Six spin-½ electrons on Haldane's sphere at 2l = 11 with V₀ and V₁ repulsion, total spin 0

N = 6 spin-½ electrons share the 12 orbitals of one Landau level on a sphere, a finite shell with l = 11/2. That is one flux quantum below the value 2l = (5/2) N − 3 of Halperin's singlet ν = 2/5 state. With n_m the number of pairs of angular momentum 2l − m (spin triplets for odd m, singlets otherwise), and Haldane's pseudopotentials V_m as coefficients,
H = n₀ + 0.1 n₁.
Bound the lowest energy E with total spin S = 0.

Bounds are rounded outwards (lower ones down, upper ones up). Gaps come from the printed numbers.

The 12 numbers n_m ≥ 0 sum to 15, of which S(S + 1)/2 + 3N(N − 2)/8 = 9 are triplets. Spread evenly over the pair states they give 2.056, the mean energy of all 15,730 states with S = S_z = 0. The best S = 0 vector in 2,456 occupation states (0.1 s) gives E ≤ 0.087. Gaps to the upper bound are given as shares of the 1.969 gained below that mean.

Minimizing ⟨H⟩ over mean n_m, under conditions that every state obeys, bounds E from below. The rank-k density multipole has the square G_k = 6 + 2 Σ R_k(m) n_m ≥ 0, where the 6j symbol in R_k(m) = 12(−1)^m{11/2 11/2 11−m; 11/2 11/2 k} makes it a polynomial in x = (11 − m)(12 − m)/71.5 − 1: R₁ = x, R₂ = (429 x² + 6 x − 143)/280. The spin density gives G′_k = 18 + 2 (Σ_triplet − 3 Σ_singlet) R_k n_m ≥ 0.
The G_k with k ≤ 6 leave the bound at the trivial 0. So does the full linear program (10 ms), which leaves a gap of 4.4%.

For cubic O, O†O + OO† has no three-body part, so it constrains the n_m too. Its positivity for O = a†a†a† (T1: 28 blocks up to 4×4, 30 ms) leaves the bound as it is. Adding O = a†a†a (T2: 33 blocks up to 12×12, 80 ms) leaves the bound as it is. In all, 0.000 ≤ E ≤ 0.087. The lower bound doesn't even rule out a zero-energy state.

The mean n_m for m ≤ 9 at each optimum, and the structure factor from all the unrounded n_m (uncertified):
m | x | spread evenly | linear program | best trial
0 | 0.85 | 1.77 | 0 | 0.0004
1 | 0.54 | 2.86 | 0 | 0.86
2 | 0.26 | 1.46 | 2.58 | 3.75
3 | 0.01 | 2.32 | 7.44 | 3.12
4 | −0.22 | 1.15 | 1.13 | 1.09
5 | −0.41 | 1.77 | 0 | 2.14
6 | −0.58 | 0.85 | 0 | 0.51
7 | −0.72 | 1.23 | 0 | 1.79
8 | −0.83 | 0.54 | 2.30 | 0.42
9 | −0.92 | 0.68 | 0 | 0.91
G_k/6 for k = 1, …, 11, linear program: 0, 0.15, 0, 2.52, 1.43, 0.73, 0, 1.18, 0.07, 1.83, 0.76.
Best trial: 0.06, 0.20, 0.63, 1.23, 1.41, 1.19, 1.00, 0.91, 0.80, 0.72, 0.76.

The same conditions, spin by spin:
S | E ≥ | E ≤
0 | 0.000 | 0.087
1 | 0.000 | 0.093
2 | 0.040 | 0.140
3 | 0.144 | 0.174
The ground state must have S = 0, 1 or 2. A Zeeman term −B S_z forces S = 3 when B > 0.134, and can't when 0 ≤ B < 0.025.